Casimir bounds for a Heisenberg magnet on a graph of seven sites and eleven bonds

Site i has spin sᵢ and spin vector Sᵢ (ħ = 1). Enclose the lowest eigenvalue E₀ of
  (a) H = 5S₁·S₂ + 5S₁·S₃ + 5S₂·S₄ + 5S₂·S₅ + S₂·S₆ + 5S₃·S₄ + 5S₃·S₅ + S₃·S₆ + S₄·S₆ + S₅·S₆ + 5S₆·S₇, with spin 5/2 on sites 1, 6 and 7; 1/2 on sites 2, 3, 4 and 5
  (b) H = S₁·S₂ + S₁·S₃ + S₂·S₄ + S₂·S₅ + S₂·S₆ + S₃·S₄ + S₃·S₅ + S₃·S₆ + S₄·S₆ + S₅·S₆ + S₆·S₇, with all spins 1/2
  (c) H = S₁·S₂ + S₁·S₃ + S₂·S₄ + S₂·S₅ + S₂·S₆ + S₃·S₄ + S₃·S₅ + S₃·S₆ + S₄·S₆ + S₅·S₆ + S₆·S₇, with all spins 3/2

(a) Giving each term its own lowest eigenvalue, E₀ ≥ −333/4. Larger blocks can do better, and the addition of angular momenta solves some of them.

If the spins of two groups of sites add up to p ≥ q, the scalar product of their spin vectors is at least −q(p + 1). Allowing stars (a site with some of its neighbours), write H as the sum of the left sides in
  4S₆·S₇ ≥ −4·(5/2)·(7/2) = −35
  5S₂·(S₁ + S₄ + S₅) ≥ −5·(1/2)·(9/2) = −45/4
  5S₃·(S₁ + S₄ + S₅) ≥ −45/4
  S₆·(S₂ + S₃ + S₄ + S₅ + S₇) ≥ −(5/2)·(11/2) = −55/4
The shared terms add up: 4 + 1 = 5 for S₆·S₇. So E₀ ≥ −285/4 = −71.25. Allowing fully connected groups gains nothing. Allowing bipartite blocks (two groups with every bond between them) gains nothing.

For an upper bound, take the state with
  S₁ + S₄ + S₅ (spin 7/2) and S₂ + S₃ (spin 1) coupled to spin 5/2 up, with scalar product −9/2 and ⟨S₁ᶻ⟩ = 225/98, ⟨S₂ᶻ⟩ = ⟨S₃ᶻ⟩ = −5/14, ⟨S₄ᶻ⟩ = ⟨S₅ᶻ⟩ = 45/98
  the singlet S₆·S₇ = −35/4
In a group of sites at its largest spin p, Sᵢ acts as sᵢ/p times the group's spin, and an inner bond gives sᵢsⱼ. The moments follow from a rule: if spins p and q are coupled to total spin S with Sᶻ = S, the first has the mean z component [S(S+1) + p(p+1) − q(q+1)]/(2S + 2). A bond between separate factors of the state gives ⟨Sᵢᶻ⟩⟨Sⱼᶻ⟩. This gives ⟨H⟩ = 5·(−45/28) + 5·(−45/28) + 5·(−9/28) + 5·(−9/28) + 5·(−9/28) + 5·(−9/28) + 5·(−35/4) = −265/4 = −66.25.

Hence −71.25 ≤ E₀ ≤ −66.25, a gap of 7.5% of the trial energy's depth below the spectrum's mean (at 0). Numerically (uncertified) E₀ ≈ −66.5839, so the lower bound has 93% of the slack.

(b) Term by term, E₀ ≥ −33/4.

Allowing stars, write H as the sum of the left sides in
  S₂·(S₁ + S₄ + S₅) ≥ −(1/2)·(5/2) = −5/4
  S₃·(S₁ + S₄ + S₅) ≥ −5/4
  S₆·(S₂ + S₃ + S₄ + S₅ + S₇) ≥ −(1/2)·(7/2) = −7/4
So E₀ ≥ −17/4 = −4.25.

Over all pairs of a group with total spin S, Σ Sᵢ·Sⱼ = [S(S+1) − Σ sᵢ(sᵢ+1)]/2. Allowing fully connected groups, write H as the sum of the left sides in
  S₆·S₇ ≥ −(1/2)·(3/2) = −3/4
  (1/2)S₁·(S₂ + S₃) ≥ −(1/2)·(1/2)·2 = −1/2
  (1/2)S₂·(S₁ + S₄ + S₅) ≥ −(1/2)·(1/2)·(5/2) = −5/8
  (1/2)S₃·(S₁ + S₄ + S₅) ≥ −5/8
  (1/2)[S₂·S₄ + S₂·S₆ + S₄·S₆] ≥ (1/2)(3/4 − 3·(3/4))/2 = −3/8
  (1/2)[S₂·S₅ + S₂·S₆ + S₅·S₆] ≥ −3/8
  (1/2)[S₃·S₄ + S₃·S₆ + S₄·S₆] ≥ −3/8
  (1/2)[S₃·S₅ + S₃·S₆ + S₅·S₆] ≥ −3/8
Here 1/2 + 1/2 = 1 for S₁·S₂, S₁·S₃, S₂·S₄, S₂·S₅, S₃·S₄, S₃·S₅, S₂·S₆, S₄·S₆, S₅·S₆, S₃·S₆. So E₀ ≥ −4. Allowing bipartite blocks gains nothing.

For an upper bound, take the state with
  S₁ + S₄ + S₅ (spin 3/2) and S₂ + S₃ (spin 1) coupled to spin 1/2 up, with scalar product −5/2 and ⟨S₁ᶻ⟩ = ⟨S₄ᶻ⟩ = ⟨S₅ᶻ⟩ = 5/18, ⟨S₂ᶻ⟩ = ⟨S₃ᶻ⟩ = −1/6
  the singlet S₆·S₇ = −3/4
This gives ⟨H⟩ = −5/12 − 5/12 − 5/12 − 5/12 − 5/12 − 5/12 − 3/4 = −13/4 = −3.25.

Hence −4 ≤ E₀ ≤ −3.25, a gap of 23% of the trial energy's depth below the spectrum's mean (at 0). Numerically E₀ ≈ −3.3789, so the lower bound has 83% of the slack.

(c) Term by term, E₀ ≥ −165/4.

Allowing stars, write H as the sum of the left sides in
  S₂·(S₁ + S₄ + S₅) ≥ −(3/2)·(11/2) = −33/4
  S₃·(S₁ + S₄ + S₅) ≥ −33/4
  S₆·(S₂ + S₃ + S₄ + S₅ + S₇) ≥ −(3/2)·(17/2) = −51/4
So E₀ ≥ −117/4 = −29.25.

Allowing fully connected groups, write H as the sum of the left sides in
  S₆·S₇ ≥ −(3/2)·(5/2) = −15/4
  (1/2)S₁·(S₂ + S₃) ≥ −(1/2)·(3/2)·4 = −3
  (1/2)S₂·(S₁ + S₄ + S₅) ≥ −(1/2)·(3/2)·(11/2) = −33/8
  (1/2)S₃·(S₁ + S₄ + S₅) ≥ −33/8
  (1/2)[S₂·S₄ + S₂·S₆ + S₄·S₆] ≥ (1/2)(3/4 − 3·(15/4))/2 = −21/8
  (1/2)[S₂·S₅ + S₂·S₆ + S₅·S₆] ≥ −21/8
  (1/2)[S₃·S₄ + S₃·S₆ + S₄·S₆] ≥ −21/8
  (1/2)[S₃·S₅ + S₃·S₆ + S₅·S₆] ≥ −21/8
Here 1/2 + 1/2 = 1 for S₁·S₂, S₁·S₃, S₂·S₄, S₂·S₅, S₃·S₄, S₃·S₅, S₂·S₆, S₄·S₆, S₅·S₆, S₃·S₆. So E₀ ≥ −51/2 = −25.5. Allowing bipartite blocks gains nothing.

For an upper bound, take the state with
  S₂ + S₃ (spin 3) and S₁ + S₄ + S₅ (spin 9/2) coupled to spin 3/2 up, with scalar product −33/2 and ⟨S₁ᶻ⟩ = ⟨S₄ᶻ⟩ = ⟨S₅ᶻ⟩ = 11/10, ⟨S₂ᶻ⟩ = ⟨S₃ᶻ⟩ = −9/10
  the singlet S₆·S₇ = −15/4
This gives ⟨H⟩ = −11/4 − 11/4 − 11/4 − 11/4 − 11/4 − 11/4 − 15/4 = −81/4 = −20.25.

Hence −25.5 ≤ E₀ ≤ −20.25, a gap of 26% of the trial energy's depth below the spectrum's mean (at 0). Numerically E₀ ≈ −21.2768, so the lower bound has 80% of the slack.